Lowest level of a ridge on a quantum well with 500 meV barriers

In this cross-section the outer rectangles reach to infinity. The inner column is 3 nm wide, and the inner rows, from the top, 8 and 6 nm high.

  1    2    3
  4   [5]   6
 [7]  [8]  [9]
 10   11   12

Brackets mark the well material, with V = 0 and effective mass m = 0.04. Elsewhere V = 500 meV and m = 0.08. Bound the lowest level E of −∇·c∇ + V in the plane, where c = (38.1/m) meV·nm², and its binding energy below the continuum of the quantum wells. Where is the coarse lower bound's slack?

Bounds, including those on the binding energy, are rounded outwards (lower ones down, upper ones up). Gaps and binding energies come from the printed bounds.

In meV and nm, c = 952.5 in the well and 476.3 outside. Motion along any one column or row costs at least that line's one-dimensional lowest level ε.

line | well widths | ε ≥
column 1, 4, 7, 10 | 6 nm | 97.8
column 2, 5, 8, 11 | 14 nm | 29.4
column 3, 6, 9, 12 | 6 nm | 97.8
row 1, 2, 3 | no well | 500
row 4, 5, 6 | 3 nm | 207
row 7, 8, 9 | unbounded | 0
row 10, 11, 12 | no well | 500

The outermost lines put the continuum's edge between 97.868 and 97.869. With ε as the potential along the other axis, and the smaller c throughout, the adiabatic bound is E ≥ 82.1 by columns and 63.4 by rows. Hard walls around a 6 nm strip give E ≤ 952.5×π²/36 ≤ 261.2, too high to show binding.

Hersch's method gives each shared border its own number p, and adds p∫ψ² over that border to the energy on one side and −p∫ψ² on the other, which changes nothing in total. Each rectangle then separates into intervals with these Robin coefficients at their ends (c∂ψ/∂n + pψ = 0), and E is at least the lowest rectangle's level. The table gives each interval's two coefficients and its ground state, with rounded constants and coordinates measured within the rectangle, and adds up the exact levels, each rounded down.

rectangle | x ends: ground state | y ends: ground state | level ≥
1 | (open, −440): exp(0.924x) | (0, open): 1 | 500 − 406.6 = 93.4
2 | (440, 440): cos(0.642x − 0.96) | (−530, open): exp(−1.11y) | 500 + 196.4 − 589.9 = 106.5
3 | (−440, open): exp(−0.924x) | (0, open): 1 | 500 − 406.6 = 93.4
4 | (open, −180): exp(0.378x) | (−400, 0): cosh(0.840(8−y)) | 500 − 68.1 − 336.0 = 95.9
5 | (180, 180): cos(0.339x − 0.51) | (−140, 530): sinh(0.123(8−y) + 0.22) | 109.4 − 14.4 = 95.0
6 | (−180, open): exp(−0.378x) | (−400, 0): cosh(0.840(8−y)) | 500 − 68.1 − 336.0 = 95.9
7 | (open, −50): exp(0.0525x) | (440, 400): cos(0.316y − 0.97) | −2.7 + 95.1 = 92.4
8 | (50, 50): cos(0.185x − 0.28) | (440, 140): sin(0.261y + 0.51) | 32.4 + 65.0 = 97.4
9 | (−50, open): exp(−0.0525x) | (440, 400): cos(0.316y − 0.97) | −2.7 + 95.1 = 92.4
10 | (open, −20): exp(0.0420x) | (open, −440): exp(0.924y) | 500 − 0.9 − 406.6 = 92.5
11 | (20, 20): cos(0.166x − 0.25) | (open, −440): exp(0.924y) | 500 + 13.0 − 406.6 = 106.4
12 | (−20, open): exp(−0.0420x) | (open, −440): exp(0.924y) | 500 − 0.9 − 406.6 = 92.5

Hence E ≥ 92.4, set by rectangles 7 and 9. Subdividing tightens this. Each row below uses the optimal p on its grid for the lower bound, and Rayleigh–Ritz with piecewise biquadratic functions for the upper one. Those end in exponential tails.

parts per inner side | per open side | numbers p | lower | upper | gap/binding | time
1 | 1 | 17 | 93.4 | 104.5 | 810% | 9 ms
2 | 2 | 82 | 96.06 | 98.09 | 148% | 20 ms
4 | 4 | 356 | 96.34 | 96.71 | 27% | 60 ms
8 | 8 | 1480 | 96.451 | 96.514 | 4.6% | 0.3 s
16 | 17 | 6484 | 96.484 | 96.498 | 1.0% | 2.1 s

It binds by 1.370 to 1.385 meV (the table divides by the first), where the adiabatic bound allows 15.8 and the certificate 5.5.

With undivided rectangles, the best p makes all 12 levels equal, and their Lagrange multipliers act as probabilities. On the best trial state the 12 inequalities have a total slack of 96.498 − 93.4 ≈ 3.1. The shares, uncertified, are:

rectangle | multiplier | trial probability | slack
7, 9 (each) | 38.6% | 40.8% | 3.1%
8 | 10.9% | 9.5% | 11.0%
4, 6 (each) | 1.8% | 1.9% | 33.8%
5 | 4.9% | 1.6% | 15.0%
10, 12 (each) | 1.5% | 1.6% | <0.1%
the other four together | 0.3% | 0.3% | 0.1%
sum as rounded | 99.9% | 100.0% | 99.9%